The ground-state spin of Ni₄Cr₃ as a gyroelongated triangular pyramid

Sites 1, 2, 3 are Cr³⁺ (s = 3/2); sites 4, 5, 6, 7 are Ni²⁺ (s = 1). H = Σ J Sᵢ·Sⱼ over 15 bonds (model values, cm⁻¹):
J = 16 on 1–2, 1–3, 2–3
J = 12 on 1–4, 1–5, 1–7, 2–5, 2–6, 2–7, 3–4, 3–6, 3–7
J = 4 on 4–5, 4–6, 5–6
Without diagonalizing, which total spin from 1/2 to 17/2 has the least energy E(S)? M is the total Sᶻ.

Bounds are rounded outwards (lower ones down, upper ones up) unless marked “about”. Differences and the percentage come from the printed bounds.

Lieb–Mattis fails on the loop 1–2–3–1, with its 3 antiferromagnetic bonds. A best collinear state turns 2, 3, 4 down and frustrates 1–5, 1–7, 2–3, 3–4, 5–6, for an energy −282 + 2×94 = −94 and |M| = 1/2. Others tie with it at |M| = 3/2.

S(A) sums the spins on the sites A, and a ⊗ b → c gives the sizes of two spins and of their sum. In a coupled state Sᵢ acts as gᵢS(A) (projection theorem), with g = 1 at first. Joining A to B adds the energy K times the product S(A)·S(B), where K = Σ J gᵢgⱼ over the bonds between them:
  Align S(2,4) to 5/2: g = 2/5 for s = 1 and 3/5 for s = 3/2.
  Align S(3,5) to 5/2: g = 2/5 for s = 1 and 3/5 for s = 3/2.
  S(2,4) with S(3,5), 5/2 ⊗ 5/2 → 2: product (6 − 8.75 − 8.75)/2 = −5.75, K = 16×(3/5)×(3/5) + 2×12×(2/5)×(3/5) + 4×(2/5)×(2/5) = 12.16, energy −69.92; g scales by 1/2 and 1/2.
  S(2,3,4,5) with S₆, 2 ⊗ 1 → 1: product (2 − 6 − 2)/2 = −3, K = 2×12×(3/10) + 2×4×(1/5) = 8.8, energy −26.4; g scales by (6 − 3)/2 = 3/2 and −1/2.
  S₁ with S(2…6), 3/2 ⊗ 1 → 1/2: product (0.75 − 3.75 − 2)/2 = −2.5, K = 2×16×(9/20) + 2×12×(3/10) = 21.6, energy −54; g scales by (3.75 − 2.5)/0.75 = 5/3 and −2/3.
  S(1…6) with S₇, 1/2 ⊗ 1 → 1/2: product (0.75 − 0.75 − 2)/2 = −1, K = 12×(5/3) + 2×12×(−3/10) = 12.8, energy −12.8.
So min E ≤ −69.92 − 26.4 − 54 − 12.8 = −163.12, with S = 1/2. A matrix-product state certifies E(1/2) ≤ −166.56. Any sector with a lower bound above that is out.

Split H − 40M into solvable pieces, whose minima add up to a lower bound. M′ is a piece's own M:
  2 S₁·S(4,5,7) − 7M′ is least at 3/2 ⊗ 3 → 5/2: 2×(−3.5) − 7×(5/2) = −24.5; likewise S₂·S(5,6,7) and S₃·S(4,6,7)
  3 S(1,2,5)² − 6M′ is least at spin 0: 3×0 − 6×0 = 0; likewise S(1,3,4)² and S(2,3,6)²
  2 S(1,4,5)² − 10M′ is least at spin 3/2: 2×3.75 − 10×(3/2) = −7.5; likewise S(2,5,6)² and S(3,4,6)²
  5 S(1,2,3,7)² − 11M′ is least at spin 1/2: 5×0.75 − 11×(1/2) = −1.75
Bonds in several pieces get their full J: 10 + 6 = 16 on 1–2; 6 + 4 + 2 = 12 on 1–4; 10 + 2 = 12 on 1–7 (and bonds equivalent by symmetry). The pieces' fields total 11 + 10 + 7 + 2×6 = 40 on 1, 2, 3; 2×10 + 2×7 + 6 = 40 on 4, 5, 6; 11 + 3×7 = 32 on 7. The field missing on single spins costs at most 8×1 = 8. Subtract the squares' s(s+1) terms, 198.25. The sum is −3×24.5 − 3×7.5 − 1.75 − 8 − 198.25 = −304, so at M = S, E(S) ≥ −304 + 40S. That reaches −166.56 at S ≈ 3.44, and excludes S ≥ 7/2.

A moment bound minimizes ⟨H⟩ requiring only ⟨O†O⟩ ≥ 0 for spin polynomials O of a given degree (at degree 3, scalars and vectors on connected sites), and that S² acts as S(S+1) in the moments used. Optimality adds two facts about a sector's lowest state: ⟨[H, Sᵢ·Sⱼ×Sₖ]⟩ = 0, and ⟨[O, [H, O]]⟩ ≥ 0 for O = Σ c Sᵢ·Sⱼ. Certified bounds on E(S) (costs are for S = 1/2), with a dash where one wasn't run:
S | multiplets | degree 1 (6 moments, <0.1 s) ≥ | degree 2 (56, <0.1 s) ≥ | + optimality (56, 0.2 s) ≥ | + degree 3 (321, 0.7 s) ≥ | trial ≤
1/2 | 102 | −211.92 | −169.65 | −169.16 | −167.28 | −166.56
3/2 | 168 | −209.64 | −166.64 | −165.68 | −162.44 | −160.94
5/2 | 181 | −196.11 | −149.61 | – | – | –
7/2 | 150 | −170.22 | −118.10 | – | – | –
The spins not listed are already excluded.

Degree 1 removes none; degree 2 removes S = 5/2; optimality removes S = 3/2. E(1/2) is enclosed to 0.72 cm⁻¹ (0.43% of 166.56). So the ground state has S = 1/2. The lowest level of another spin lies between −162.44 + 166.56 = 4.12 and −160.94 + 167.28 = 6.34 cm⁻¹ higher. In H − hM, no higher spin crosses before h = 4.12 cm⁻¹, about 4.4 T at g = 2 (0.9337 cm⁻¹ per tesla).

Uncertified, symmetrized ⟨Sᵢ·Sⱼ⟩ at S = 1/2 in the last relaxation (trial state in brackets), for one bond of each symmetry class: −1.24 (−1.29) on 1–2, −1.11 (−1.09) on 1–4, −0.59 (−0.53) on 1–7, −0.58 (−0.60) on 4–5.